Weighted clusters for the spin-1/2 J–Q model on a modulated body-centred cubic lattice, J = (0.8, 1), Q = 2

Spins 1/2 sit on an infinite body-centred cubic lattice with a periodic pattern of couplings. Its 3D cell has four sites (A1, A2, B1, B2), and B1(0,−1,−1) is B1 shifted by (0,−1,−1) cells. Each cell's 16 bonds form two symmetry classes:
class 1, J₁ = 0.8: A1–B1, A1–B1(0,−1,−1), A1–B2, A1–B2(−1,−1,0), A2–B1, A2–B1(0,−1,−1), A2–B2, A2–B2(−1,−1,0) (making sheets)
class 2, J₂ = 1: A1–B1(1,0,0), A1–B1(0,−1,0), A1–B2(0,−1,0), A1–B2(0,0,1), A2–B1(0,0,−1), A2–B1(−1,−1,−1), A2–B2(−1,0,0), A2–B2(−1,−1,−1) (making sheets)
H = Σ J Sᵢ·Sⱼ − Q Σ R counts each bond once, with Q = 2 and ħ = 1. Each cell has a term R on the rings A1–B1–A1(0,1,1)–B2(0,0,1), A1–B1(1,0,0)–A1(1,1,0)–B2, A2–B1(0,0,−1)–A2(1,1,0)–B2 and A2–B1–A2(0,1,1)–B2(−1,0,0). On a ring 1–2–3–4, R = Π₁₂Π₃₄ + Π₁₄Π₂₃, with the singlet projector Πᵢⱼ = 1/4 − Sᵢ·Sⱼ. Bound the ground-state energy per site, e.

Bounds are rounded outwards (lower ones down, upper ones up). Gaps and percentages come from the printed numbers.

Let c₁, c₂ be the means of ⟨S·S⟩ over each class and r that of ⟨R⟩ over the rings. Then e = 1.6 c₁ + 2c₂ − 2r. One bond has S·S = −3/4, 1/4 at total spin 0, 1, with levels −0.6, 0.2 in class 1; −0.75, 0.25 in class 2. R lies between 0 and 3/2. Term by term, e ≥ −2 × 0.6 − 2 × 0.75 − 3 = −5.7000.

Any state bounds e from above. These repeat a unit along the given cell vectors, perhaps with commuting or disjoint gates on top, so that interval arithmetic can evaluate them on the infinite lattice.
optimized unit | repeated by | e ≤
four unentangled spins | (1,0,0) (0,1,0) (0,0,1) | −1.9 + 10⁻⁶
one 16-site cluster | (1,2,2) (1,2,0) (1,0,0) | −2.0671
one 16-site cluster joined by four 4-site gates | (1,2,1) (1,1,−1) (1,0,1) | −2.1398

For Anderson's cluster bound, spread one cell's total couplings, 6.4 for c₁, 8 for c₂ and −8 for r, over the matching terms in a cluster, to make an operator W. Averaged over its symmetry copies, ⟨W⟩ = 4e in the ground state, so e ≥ λ/4 for its lowest eigenvalue λ. The weights can be tuned, and other terms added with weights that cancel over equivalent places, since neither changes that average. These are six of 50 clusters tried with tuned weights, each the best trade-off of bound and simplicity in its size range, except V, picked as a weaker contrast:
I, a square with two of its 22 neighbours: A1, B1, A1(0,1,1), B2(0,0,1), A2(0,0,1), A2(1,1,1)
II, a square with four of its 22 neighbours: A1, B1, A1(0,1,1), B2(0,0,1), A2(0,0,1), A2(1,1,1), A1(−1,0,0), A1(0,1,0)
III, B1 with its eight neighbours and two further sites: B1, A1(−1,0,0), A1(0,1,0), A2(0,0,1), A2(1,1,1), B2(−1,0,0), B2(0,0,1), A1, A2, A1(0,1,1), A2(0,1,1)
IV, B1 with its eight neighbours and four further sites: B1, A1(−1,0,0), A1(0,1,0), A2(0,0,1), A2(1,1,1), B2(−1,0,0), B2(0,0,1), B1(1,1,0), B1(−1,−1,0), A1, A2, A1(0,1,1), A2(0,1,1)
V, A1 with its eight neighbours and four further sites: A1, B1, B2, B1(0,−1,−1), B2(−1,−1,0), B1(1,0,0), B1(0,−1,0), B2(0,−1,0), B2(0,0,1), A2(1,0,0), A2(0,−1,0), A2(0,0,1), A2(1,1,1)
VI, B1 with its eight neighbours and six further sites: B1, A1(−1,0,0), A1(0,1,0), A2(0,0,1), A2(1,1,1), B2(−1,0,0), B2(0,0,1), A1, A2, A1(0,1,1), A2(0,1,1), B2, B2(−1,−1,0), B2(−1,0,1), B2(0,1,1)

The table has certified lower bounds on e, with the number of free weights in brackets. The gap is from a row's best bound to the best trial state's energy, relative to 1.8898, that state's depth below the infinite-temperature energy −0.25.
cluster | sites | bonds by class | equal weights | tuned weights | added pair terms | added four-site terms | gap | seconds
I | 6 | 4+4 | −3.2113 | none free | none free | none free | 57% | <0.1
II | 8 | 4+6 | −3.0652 | −2.8324 (4) | −2.8324 (6) | −2.8113 (15) | 36% | 0.2
III | 11 | 8+8 | −2.7751 | −2.4889 (3) | −2.4889 (4) | −2.4889 (10) | 18% | 0.4
IV | 13 | 8+12 | −2.7910 | −2.4889 (4) | −2.4889 (5) | −2.4889 (11) | 18% | 1
V | 13 | 12+12 | −3.0250 | −2.6786 (2) | −2.6782 (3) | −2.6628 (11) | 28% | 1
VI | 15 | 16+16 | −2.7690 | −2.4887 (5) | −2.4887 (6) | not run | 18% | 6
On VI, tuned weights close 45% of the gap from −2.7690 and added pair terms none. The 11 sites of III beat the 13 of V by 0.1739.

Number the sites of III from 1 to 11. Each row's terms share its weight evenly.
for | terms | equal weight | mean in a ground state of that W | tuned weight
c₁ | 1–8, 1–9, 1–10, 1–11 | 3.2 | −0.281 | 11.08
c₁ | 2–6, 3–6, 4–7, 5–7 | 3.2 | −0.354 | −4.68
c₂ | 1–2, 1–3, 1–4, 1–5 | 4 | −0.290 | 12.58
c₂ | 6–9, 6–11, 7–8, 7–10 | 4 | −0.380 | −4.58
r | 2–1–3–6, 4–1–5–7 | −4 | 0.788 | −3.95
r | 8–1–10–7, 9–1–11–6 | −4 | 0.807 | −4.05
Equal weights let c₂ be −0.380 on 6–9 but −0.290 on the equivalent 1–2. Tuning gives these two terms the weights −1.1 and 3.1, and both means become −0.308 in a mixture of the tuned W's lowest states. For total Sᶻ = 3/2, 5/2, 7/2, 9/2, 11/2, W's lowest levels are −9.9567, −9.9567, −9.9567, −9.6621, 3.6000, and no other sector goes below the least of them. With these rounded weights, interval Cholesky factorization proves W ≥ −9.9567, so e ≥ −2.4892. The table's −2.4889 comes from a separate certificate, with the weights tuned to seven decimals.

The best lower bound is the table's entry for VI with tuned weights, whose certificate isn't printed. So −2.4887 ≤ e ≤ −2.1398, which is 0.2398 to 0.5887 below the unentangled state's −1.9. Diagonalizing 20 sites with periods (1,2,1) (1,−1,0) (0,1,2) gives an uncertified −2.4092.
uncertified mean | optimum of cluster VI | best trial state | difference × coefficient in e
c₁ | −0.2979 | −0.2679 | 0.0480
c₂ | −0.3069 | −0.2843 | 0.0452
r | 0.6991 | 0.5713 | 0.2556
The last column adds up to 0.3488, which differs from cluster VI's gap of 0.3489 owing to rounding.

Retuning cluster IV, without added terms, at other values of Q gives these bounds, beside its uncertified means:
Q | e ≥ | c₁ | c₂ | r
0.5 | −1.4564 | −0.30 | −0.32 | 0.67
1 | −1.7957 | −0.30 | −0.32 | 0.69
1.5 | −2.1406 | −0.30 | −0.31 | 0.69
2.5 | −2.8393 | −0.30 | −0.30 | 0.70
3 | −3.1912 | −0.29 | −0.30 | 0.70
4 | −3.8979 | −0.29 | −0.30 | 0.71
Used as a trial state at another Q, the original ground state has energy e + (−r)(Q − 2), which can't be below that row's bound. Since e ≤ −2.1398, Q = 4 gives r ≤ (−3.8979 + 2.1398)/(−2) ≤ 0.880 and Q = 0.5 gives r ≥ (−1.4564 + 2.1398)/1.5 ≥ 0.455.